Frustrating spins 1 on a 5-site fragment of the triangular lattice

All 5 sites have spin s = 1. H = Σ J Sᵢ·Sⱼ over 5 bonds:
J = 3 on 1–3, 1–4
J = 2 on 2–3, 4–5
J = x on 3–4
As x rises from 0, bound the first point x* at which the ground state's total spin changes.

Bounds are rounded outwards (lower ones down, upper ones up), and the intercepts and slopes of the states' lines are rounded up.

Write H = A + xB. For x ≤ 0, Lieb–Mattis applies to the sublattices {1,2,5} and {3,4}, of spins 3×1 = 3 and 2×1 = 2, so S = 1. Let E be the lowest energy with S = 1, and F that of the other 5 sectors. Certified diagonalization (<0.1 s) gives, at x = 0:
S | multiplets | energy ≥ | slope ⟨B⟩ ≤
0 | 6 | −13.335 | 0.648
1 | 15 | −14.397 | 0.815
2 | 15 | −11.372 | 0.927
3 | 10 | −7.010 | 0.989
4 | 4 | −0.001 | 1.001
The one sector left out has energy ≥ 9.999.

Split B into solvable pieces:
  S₃·S₄ ≥ −1×(1 + 1) = −2
So B ≥ −2. By Weyl, F ≥ −13.335 − 2x while E's state at x = 0 gives E ≤ −14.396 + 0.815x, so x* ≥ 1.061/2.815 ≥ 0.376.

E and F are concave, so they lie above their chords and below their states' lines ⟨A⟩ + x⟨B⟩. The spin holds while one of E's lines is under F's chords, and has changed once one of F's lines is under E's chords.
x = 4: E ≥ −13.636 with line −10.201 − 0.858x, and F ≥ −13.353 (S = 0) with line −9.961 − 0.847x.
  −14.396 + 0.815x minus F's chord is −1.061 at 0 and 2.217 at 4, so x* ≥ 4×1.061/3.278 ≥ 1.29.
x = 2: E ≥ −13.117 with line −13.805 + 0.345x, and F ≥ −12.532 (S = 0) with line −12.647 + 0.059x.
  [0, 2] is safe: at worst, where two of E's lines meet at 0.591/0.47, −13.371 < −12.831.
  −13.805 + 0.345x minus F's chord is −0.583 at 2 and 0.928 at 4, so x* ≥ 2 + 2×0.583/1.511 ≥ 2.77.
x = 3: E ≥ −13.056 with line −12.271 − 0.261x, and F ≥ −12.71 (S = 0) with line −11.448 − 0.42x.
  [2, 3] is safe: at worst, where two of E's lines meet at 1.534/0.606, −12.931 < −12.627.
  [3, 4] is safe: at worst, where two of E's lines meet at 2.07/0.597, −13.175 < −13.011.

So S = 1 for every x up to 4, and x* is larger, if it exists. Classical spins start to cant near 1.50. Further diagonalization finds a ground state with S = 1 at x = 6, 10 and 20.